Proving the ground-state spin of a seven-site cluster with 10 bonds as the repulsion varies

The seven sites have one orbital each, and the 10 bonds are 1–2–3–4–5–6, 1–3, 1–7, 3–6, 3–7 and 4–6. The Hamiltonian is H = −t Σ hᵢⱼ + U Σ nᵢ↑nᵢ↓, where hᵢⱼ = Σσ (c†ᵢσ cⱼσ + h.c.) hops along a bond. Here t = −1, so energies are in units of |t|.

E(S) is the finite model's lowest energy with six electrons and total spin S. Which spin is lowest at each point of 8 ≤ U ≤ 24?

Lower bounds are rounded down, intervals where the spin is proved are rounded inwards, and those that contain a crossing outwards. Percentages come from the printed intervals.

The one-electron levels are −2, −1.369, −1, −0.526, 0, 1.788 and 3.107, so six free electrons close a shell below a gap of 0.474. Values on a grid prove nothing in between, but each E is a minimum of functions linear in U, and so is concave. It therefore lies above the chord through any two lower bounds, between their points, and below the straight line ⟨H(U)⟩ of any one trial state, whose slope is that state's number of doubly occupied sites. The lower bounds below come from verified Cholesky factorizations (the numbers of multiplets are 490 for S = 0 and 588 for S = 1; 0.8 s in all), and the lines from the lowest state at each point, rounded upwards.

U | E(0) ≥ | line above E(0) | E(1) ≥ | line above E(1) | other spins ≥
8 | −4.2714 | −5.5309 + 0.1575U | −4.1588 | −5.1213 + 0.1204U | −4.0182
10 | −4.0101 | −5.0918 + 0.1082U | −3.9574 | −4.7975 + 0.0841U | −3.8191
12 | −3.8260 | −4.7645 + 0.0783U | −3.8137 | −4.5499 + 0.0614U | −3.6838
13 | −3.7533 | −4.6316 + 0.0676U | −3.7566 | −4.4479 + 0.0532U | −3.6316
16 | −3.5863 | −4.3192 + 0.0459U | −3.6247 | −4.2048 + 0.0363U | −3.5148
24 | −3.3841 | −3.6623 + 0.0116U | −3.4286 | −3.8226 + 0.0165U | −3.3505

The lines above E(1) from U = 16 and 24 meet at U ≈ 19.303, at a height of −3.5041. The nearest rival chord, under E(0), is at −3.5028 there and clears both ends too, so S = 1 on that whole interval. Between U = 12 and 13, the chord under E(1) minus the line −4.7645 + 0.0783U above E(0) goes from 0.0112 to −0.0100, which gives S = 0 from 12 up to 12.528. Between U = 13 and 12, the chord under E(0) minus the line −4.4479 + 0.0532U above E(1) goes from 0.0030 to −0.0165, which gives S = 1 from 13 down to 12.85. The points were chosen one at a time, each near the middle of a long stretch that was still open. Using every interval's chords and the lines from its two ends, they decide this much:

point added | proved | share of the range left open
8 and 24 | S = 0 on (8, 9); S = 1 on (22.91, 24) | 87%
16 | S = 0 on (8, 9.23); S = 1 on (15.24, 24) | 38%
12 | S = 0 on (8, 9.57) and (10.6, 12.36); S = 1 on (14.41, 24) | 19%
13 | S = 0 on (8, 9.57) and (10.6, 12.63); S = 1 on (12.85, 24) | 7.8%
10 | S = 0 on (8, 12.63); S = 1 on (12.85, 24) | 1.4%

The singlet and the triplet cross somewhere in 12.63 ≤ U ≤ 12.85. At U = 13 their lines' slopes are 0.0676 and 0.0532, so raising U favours the triplet.